Partition function of an Ising ferromagnet on a small-world ring

Spins σ = ±1 on sites a to m have H = −ΣJσσ′ over 21 bonds.
J = 1: ag, ai, am, bg, cd, cl, de, el, fg, gh, jk, lm
J = 2: bc, cf, ef, gk, hi, kl
J = 3: ab, dg, ij
Bound ln Z at kT = 5.

Bounds are rounded outwards (lower ones down, upper ones up), and the gaps between them come from the printed numbers.

As a trial state, keep only the tree ab, bc, bg, cf, dg, ef, gh, gk, hi, ij, kl, lm. Correlations multiply along it, with t₁ = tanh(1/5) = 0.1974, t₂ = tanh(2/5) = 0.3799 and t₃ = tanh(3/5) = 0.5370, so the other bonds' J⟨σσ⟩ are: ag via b, t₁t₃; ai via bgh, t₁²t₂t₃; am via bgkl, t₁²t₂²t₃; cd via bg, t₁t₂t₃; cl via bgk, t₁t₂³; de via gbcf, t₁t₂³t₃; el via fcbgk, t₁t₂⁵; fg via cb, t₁t₂²; jk via ihg, t₁t₂²t₃. Gibbs–Bogoliubov adds (t₁t₃ + t₁t₂² + t₁t₂t₃ + t₁²t₂t₃ + t₁t₂³ + t₁t₂²t₃ + t₁²t₂²t₃ + t₁t₂³t₃ + t₁t₂⁵)/T to 13 ln 2 + 3 ln cosh(3/5) + 6 ln cosh(2/5) + 3 ln cosh(1/5), so ln Z ≥ 10.092. Retuning the tree's correlations gives 10.121, with bg moving most, to 0.43.

If a random tree contains each bond with probability ρ, then H is the mean of tree models with couplings J/ρ, and convexity bounds ln Z from above. With the two trees
ab, ai, bg, cd, cl, de, dg, fg, gh, gk, ij, lm
ab, ag, am, bc, cf, dg, ef, el, hi, ij, jk, kl
equally likely, ln Z ≤ 13 ln 2 + 3 ln cosh(3/5) + 6 ln cosh(2/5) + 3 ln cosh(4/5) ≤ 10.862. Weighting all spanning trees by Π|J| makes ρ = |J| times the effective resistance: it runs from about 0.33 on bg to about 0.86 on ij. The unrounded values give 10.848.

Any n sites can hold Σρ ≤ n − 1, and within that limit the best ρ evens out |J|/ρ. Taking the densest part each time, and then contracting it, gives ab, with Σ|J| = 3 for one tree bond; then dg, with Σ|J| = 3 for one tree bond; then ij, with Σ|J| = 3 for one tree bond; then ag, bc, bg, cd, cf, cl, de, ef, el, fg, gk, kl, with Σ|J| = 17 for six tree bonds; then ai, gh, hi, jk, with Σ|J| = 5 for two tree bonds; then am, lm, with Σ|J| = 2 for one tree bond. So ln Z ≤ 13 ln 2 + 3 ln cosh(3/5) + 6 ln cosh(17/30) + 2 ln cosh(1/2) + ln cosh(2/5) ≤ 10.756, whatever the signs.

Splitting Z by the relative signs of some spins merges them into one, which feels the sum of their fields. Each line bounds one branch's ln Z with its own best ρ, after any constant ΣJσσ′/T among the merged spins.
c = e: field 2b + 2d + 4f + 2l; 12 ln 2 + ln cosh(4/5) + 4 ln cosh(13/20) + 3 ln cosh(3/5) + 2 ln cosh(1/2) + ln cosh(2/5) ≤ 10.2286
c = −e: field 2b; 12 ln 2 + 3 ln cosh(3/5) + 4 ln cosh(9/20) + 3 ln cosh(2/5) + ln cosh(1/5) ≤ 9.4740
c = e = g: field a + 3b + 5d + 5f + h + 2k + 2l; 11 ln 2 + 2 ln cosh(1) + 2 ln cosh(7/10) + 3 ln cosh(3/5) + 2 ln cosh(1/2) + ln cosh(2/5) ≤ 9.776
c = e = −g: field −a + b − d + 3f − h − 2k + 2l; 11 ln 2 + 5 ln cosh(3/5) + 3 ln cosh(7/15) + ln cosh(2/5) + ln cosh(1/5) ≤ 8.889
c = −e = g: field a + 3b + 3d + f + h + 2k; 11 ln 2 + 2 ln cosh(7/10) + 2 ln cosh(3/5) + 3 ln cosh(7/15) + 2 ln cosh(2/5) + ln cosh(1/5) ≤ 8.911
c = −e = −g: field −a + b − 3d − f − h − 2k; 11 ln 2 + 3 ln cosh(3/5) + 4 ln cosh(9/20) + 2 ln cosh(2/5) + ln cosh(1/5) ≤ 8.703
The table sums Z over these branches and those of further splits, giving each its own retuned tree for the lower bound. The spins are picked greedily for the upper bound, in an untimed search. Gaps are relative to ln Z − 13 ln 2, which by enumeration is 1.319.
spins merged | ln Z ≥ | ln Z ≤ | gap | time
ce | 10.166 | 10.614 | 34% | 0.1 s
ceg | 10.231 | 10.553 | 24% | 0.2 s
cegl | 10.272 | 10.477 | 16% | 0.3 s
cegla | 10.306 | 10.398 | 7.0% | 0.6 s
ceglah | 10.320 | 10.369 | 3.7% | 0.6 s
ceglahj | 10.330 | 10.331 | 0.076% | 0.2 s

Of one ring of 3 bonds, none is frustrated; of eight rings of 4 bonds, none is frustrated. Enumeration gives the levels −33 (×2), −29 (×2), −27 (×4), −25 (×6), … and ln Z = 10.330. Bethe's choice ρ = 1 gives 10.227, which the bounds already show to be too low. At other temperatures, without branching, ln Z is bounded as follows.
T | tree ≥ | exact | reweighted ≤
20 | 9.07 | 9.09 | 9.13
10 | 9.28 | 9.33 | 9.47
5/2 | 14.45 | 14.61 | 15.19
5/4 | 27.15 | 27.16 | 27.26